Ground-state positivity for a multi-spin Ising model in a transverse field on a graph of five sites and six bonds

Each site has a spin ½ with Pauli matrices X, Y, Z, and a string is a product of these. Without a trial state, bound ⟨O⟩ from below in every ground state, for
  (a) H = 2Z₁Z₂Z₃ + 2Z₂Z₃Z₄ − X₁ − 2X₂ − 2X₃ − X₄ − 2X₅
    O = X₁
  (b) H = Z₁Z₂Z₃ + Z₂Z₃Z₄ − X₁ − X₂ − 5X₃ − X₄ − X₅
    O = X₄
  (c) H = −2Z₁Z₂Z₃ − 2Z₂Z₃Z₄ − 5X₁ − 5X₂ − 5X₃ − 5X₄ − 5X₅
    O = X₃
  (d) H = 2Z₁Z₂Z₃ + 2Z₂Z₃Z₄ − 5X₁ − 5X₂ − 4X₃ − 5X₄ − 4X₅
    O = X₃

Lower bounds are rounded down. Percentages come from the rounded numbers as printed.

(a) No operator A can lower a ground state's energy E₀, so ⟨A†[H, A]⟩ = ⟨A†(H − E₀)A⟩ ≥ 0. Write Re for the Hermitian part. Squares have nonnegative means in any state. Take
  A₁ = 7Z₁ − 3iY₁
    [H, A₁] = −12X₁Z₂Z₃ + 14iY₁ − 6Z₁
    Re(A₁†[H, A₁]) = −84 − 36Z₁Z₂Z₃ + 116X₁
  A₂ = 9X₁ + 5Z₁Z₂Z₃ − 10iY₁Z₂Z₃
    A₂†A₂ = 206 + 180Z₁Z₂Z₃ − 100X₁
Let W = 5Re(A₁†[H, A₁]) + A₂†A₂, and compare it with O term by term:
operator | coefficient in W | in 480·O
X₁ | 5·116 − 100 = 480 | 480
Z₁Z₂Z₃ | 5·(−36) + 180 = 0 | 0
1 | 5·(−84) + 206 = −214 | 0
So 480·O = W + 214. As ⟨W⟩ ≥ 0, ⟨O⟩ ≥ 107/240 ≥ 0.4458.

Numerically (uncertified) the mean is 0.860, of which the bound proves 52%.

(b) Take
  A₁ = 4Z₄ − 3iY₄
    [H, A₁] = −6Z₂Z₃X₄ + 8iY₄ − 6Z₄
    Re(A₁†[H, A₁]) = −48 − 18Z₂Z₃Z₄ + 50X₄
  A₂ = 2 + 3Z₂Z₃Z₄ − 2iZ₂Z₃Y₄
    A₂†A₂ = 17 + 12Z₂Z₃Z₄ − 12X₄
Let W = 2Re(A₁†[H, A₁]) + 3A₂†A₂:
operator | in W | in 64·O
X₄ | 2·50 + 3·(−12) = 64 | 64
Z₂Z₃Z₄ | 2·(−18) + 3·12 = 0 | 0
1 | 2·(−48) + 3·17 = −45 | 0
So 64·O = W + 45. Thus ⟨O⟩ ≥ 45/64 ≥ 0.7031.

Numerically the mean is 0.987, of which the bound proves 71%.

(c) Take
  A₁ = 4Z₃ − 3iY₃
    [H, A₁] = 12Z₁Z₂X₃ + 12Z₂X₃Z₄ + 40iY₃ − 30Z₃
    Re(A₁†[H, A₁]) = −240 + 36Z₁Z₂Z₃ + 36Z₂Z₃Z₄ + 250X₃
  A₂ = 5 − 6X₃ − 2iZ₁Z₂Y₃ − 2iZ₂Y₃Z₄
    A₂†A₂ = 69 − 60X₃ − 24Z₁Z₂Z₃ − 24Z₂Z₃Z₄ + 8Z₁Z₄
Let W = 2Re(A₁†[H, A₁]) + 3A₂†A₂:
operator | in W | in 320·O
X₃ | 2·250 + 3·(−60) = 320 | 320
Z₁Z₂Z₃ | 2·36 + 3·(−24) = 0 | 0
Z₂Z₃Z₄ | 2·36 + 3·(−24) = 0 | 0
Z₁Z₄ | 3·8 = 24 | 0
1 | 2·(−240) + 3·69 = −273 | 0
So 320·O = W + 273 − 24Z₁Z₄. As ⟨W⟩ ≥ 0 and no string's mean exceeds 1 in size, ⟨O⟩ ≥ (273 − 24)/320 = 249/320 ≥ 0.7781.

Numerically the mean is 0.982, of which the bound proves 79%.

(d) Take
  A₁ = 3Z₃ − 2iY₃
    [H, A₁] = −8Z₁Z₂X₃ − 8Z₂X₃Z₄ + 24iY₃ − 16Z₃
    Re(A₁†[H, A₁]) = −96 − 16Z₁Z₂Z₃ − 16Z₂Z₃Z₄ + 104X₃
  A₂ = 5 − 4X₃ + 2Z₁Z₂Z₃ + 2Z₂Z₃Z₄
    A₂² = 49 − 40X₃ + 20Z₁Z₂Z₃ + 20Z₂Z₃Z₄ + 8Z₁Z₄
Let W = 5Re(A₁†[H, A₁]) + 4A₂²:
operator | in W | in 360·O
X₃ | 5·104 + 4·(−40) = 360 | 360
Z₁Z₂Z₃ | 5·(−16) + 4·20 = 0 | 0
Z₂Z₃Z₄ | 5·(−16) + 4·20 = 0 | 0
Z₁Z₄ | 4·8 = 32 | 0
1 | 5·(−96) + 4·49 = −284 | 0
So 360·O = W + 284 − 32Z₁Z₄. Thus ⟨O⟩ ≥ (284 − 32)/360 = 7/10 = 0.7.

Numerically the mean is 0.980, of which the bound proves 71%.